A sum of squares for two coupled anharmonic coordinates

(a) A particle in two dimensions has H = −∇² + V with V = x⁴/2 − x²y² + 4y⁴ + 2x² (ħ²/2m = 1). E₀ is its lowest energy. Enclose E₀ between a sum of squares and a Gaussian.
(b) As in (a), with V = x⁴ − x²y² + 4y⁴ + 2x².
(c) As in (a), with V = 4x⁴ − x²y² + 4y⁴ + 2x².

Bounds are rounded outwards (lower ones down, upper ones up). Gaps and percentages come from the rounded numbers as printed.

(a) For any real vector field W, H = ΣAᵢ†Aᵢ + U with Aᵢ = ∂ᵢ + Wᵢ and U = V + div W − |W|². So E₀ ≥ min U.

W = (3x/2, 3y/2) has div W = 3 and |W|² = 9x²/4 + 9y²/4, so
  U = x⁴/2 − x²y² + 4y⁴ − x²/4 − 9y²/4 + 3
    = (1/2)(x² − y² − 1/4)² + (7/2)(y² − 5/14)² + 565/224
and E₀ ≥ 565/224 > 2.52.

Upper bound. Let ψ² be Gaussian with variances (α, β) and mean 0, so that its kinetic energy is 1/(4α) + 1/(4β). Here ⟨V⟩ = 3α²/2 − αβ + 12β² + 2α. With α = 1/3 and β = 1/4, E₀ ≤ (3/4 + 1) + (1/6 − 1/12 + 3/4 + 2/3) = 13/4 = 3.25.

So 2.52 ≤ E₀ ≤ 3.25, a gap of 23% of the zero-point energy. Numerically (uncertified) E₀ ≈ 3.178. On the same scale the lower bound misses it by 21%, and the upper by 2.3%.

(b) W = (3x/2, 3y/2) has div W = 3 and |W|² = 9x²/4 + 9y²/4, so
  U = x⁴ − x²y² + 4y⁴ − x²/4 − 9y²/4 + 3
    = (x² − y²/2 − 1/8)² + (15/4)(y² − 19/60)² + 313/120
and E₀ ≥ 313/120 > 2.60.

Upper bound. Here ⟨V⟩ = 3α² − αβ + 12β² + 2α. With α = 1/4 and β = 2/9, E₀ ≤ (1 + 9/8) + (3/16 − 1/18 + 16/27 + 1/2) = 1447/432 < 3.35.

So 2.60 ≤ E₀ ≤ 3.35, a gap of 23% of the zero-point energy. Numerically (uncertified) E₀ ≈ 3.298. On the same scale the lower bound misses it by 21%, and the upper by 1.6%.

(c) W = (5x/3, 5y/3) has div W = 10/3 and |W|² = 25x²/9 + 25y²/9, so
  U = 4x⁴ − x²y² + 4y⁴ − 7x²/9 − 25y²/9 + 10/3
    = 4(x² − y²/8 − 7/72)² + (63/16)(y² − 23/63)² + 1571/567
and E₀ ≥ 1571/567 > 2.77.

Upper bound. Here ⟨V⟩ = 12α² − αβ + 12β² + 2α. With α = 1/5 and β = 1/5, E₀ ≤ (5/4 + 5/4) + (12/25 − 1/25 + 12/25 + 2/5) = 191/50 = 3.82.

So 2.77 ≤ E₀ ≤ 3.82, a gap of 28% of the zero-point energy. Numerically (uncertified) E₀ ≈ 3.745. On the same scale the lower bound misses it by 26%, and the upper by 2.0%.